An electron and two charges in a hard spheroid

Let r₁ and r₂ be the distances from z = −1.5 and z = 1.5 on the axis. An electron is kept to r₁ + r₂ < 6, with ψ = 0 on the boundary and H = −½∇² + 1/r₁ − 2/r₂, in effective atomic units. Enclose E, the lowest level with L_z = 2, in the 3D continuum.

Bounds are rounded outwards (lower ones down, upper ones up), as are the least and greatest ratios before they are added. Gaps come from the printed numbers.

Removing the wall and the repulsion gives E ≥ −2/9.

With ξ, η = (r₁ ± r₂)/3 and ψ = (x + iy)² f(ξ)g(η), 2r₁r₂(H − ε)ψ/ψ = α(ξ) + β(η), where
  αf = (1 − ξ²)f″ − 6ξf′ − (4.5εξ² + 3ξ)f,
  βg = (η² − 1)g″ + 6ηg′ + (4.5εη² − 9η)g.
For positive f and g that vanish at the wall, min α + min β ≥ 0 proves E ≥ ε, and max α + max β ≤ 0 proves E ≤ ε, since (H − ε)ψ/ψ then has one sign (Barta). Put ξ = 1 + t in f and η = 1 − 2t in g, with derivatives in t from now on. When a quotient's numerator and denominator are expanded in t^j(1 − t)^(n − j), it is a weighted mean of the ratios of their coefficients.

At ε = 1.5:
  αf = −(2t + t²)f″ − (6 + 6t)f′ − (9.75 + 16.5t + 6.75t²)f, and a finite α needs f″(1) = −4f′(1),
  f = (1 − t)(4 − 4t + t²) = 4 − 8t + 5t² − t³,
  α = (9 − 11t + 5.25t² + 10.5t³ − 6.75t⁴)/(4 − 4t + t²),
  with ratios 9/4 ≈ 2.250, 25/12 ≈ 2.083, 26.25/13 ≈ 2.019, 24/6 ≈ 4.000, 7/1 ≈ 7.000.
  βg = −(t − t²)g″ − (3 − 6t)g′ − (2.25 + 9t − 27t²)g,
  g = 8 − 5t − 6t² + 4t³,
  β = (−3 − 42.75t + 130.5t² + 6t³ − 198t⁴ + 108t⁵)/(8 − 5t − 6t² + 4t³),
  with ratios −3/8 ≈ −0.375, −57.75/35 ≈ −1.650, −70.5/54 ≈ −1.306, 111/36 ≈ 3.083, 19.5/10 ≈ 1.950, 0.75/1 ≈ 0.750.
Since 2.01 − 1.65 > 0, E ≥ 1.5.

At ε = 2:
  αf = −(2t + t²)f″ − (6 + 6t)f′ − (12 + 21t + 9t²)f,
  f = (1 − t)(4 − 3t − t² + t³) = 4 − 7t + 2t² + 2t³ − t⁴,
  α = (−6 + 4t + 3t² − 12t⁴ − 9t⁵)/(4 − 3t − t² + t³),
  with ratios −6/4 ≈ −1.500, −26/17 ≈ −1.529, −41/27 ≈ −1.519, −27/20 ≈ −1.350, −17/7 ≈ −2.429, −20/1 ≈ −20.000.
  βg = −(t − t²)g″ − (3 − 6t)g′ − (18t − 36t²)g,
  g = 11 − 31t² + 28t³ − 7t⁴,
  β = (50t − 458t² + 1398t³ − 1872t⁴ + 1134t⁵ − 252t⁶)/(11 − 31t² + 28t³ − 7t⁴),
  with ratios 0/11 ≈ 0.000, 50/66 ≈ 0.758, −208/134 ≈ −1.552, 66/124 ≈ 0.532, 74/56 ≈ 1.321, 2/12 ≈ 0.167, 0/1 ≈ 0.000.
Since −1.35 + 1.33 < 0, E ≤ 2.

Polynomials fitted to flatten α and β do better, and are checked exactly. Numerical solutions guide the fits and each ε. The ranges are taken at ε ≈ E, and gaps are relative to the rise 1.98 above the free level for charge 2.
degree | range of α | range of β | lower | upper | relative gap | seconds
2 | 22 | 4.3 | 1.2 | 4.5 | 1.7 | 0.2
3 | 1.4 | 1.2 | 1.65 | 2.26 | 0.31 | 0.2
4 | 0.61 | 0.23 | 1.70 | 1.82 | 0.061 | 0.1
6 | 0.0073 | 0.0045 | 1.7540 | 1.7555 | 7.6e-4 | 0.1
8 | 3.0e-5 | 5.9e-5 | 1.754709 | 1.754721 | 6.1e-6 | 0.1
11 | 3.1e-8 | 5.1e-7 | 1.754714749 | 1.754714814 | 3.3e-8 | 0.2
α and β approach the separation constants 0.1976 and −0.1976 (uncertified).

Varying the wall's ξ:
wall's ξ | lower | upper
1.7 | 3.03427 | 3.03428
2 | 1.75471 | 1.75472
2.4 | 0.97267 | 0.97268
2.8 | 0.58734 | 0.58735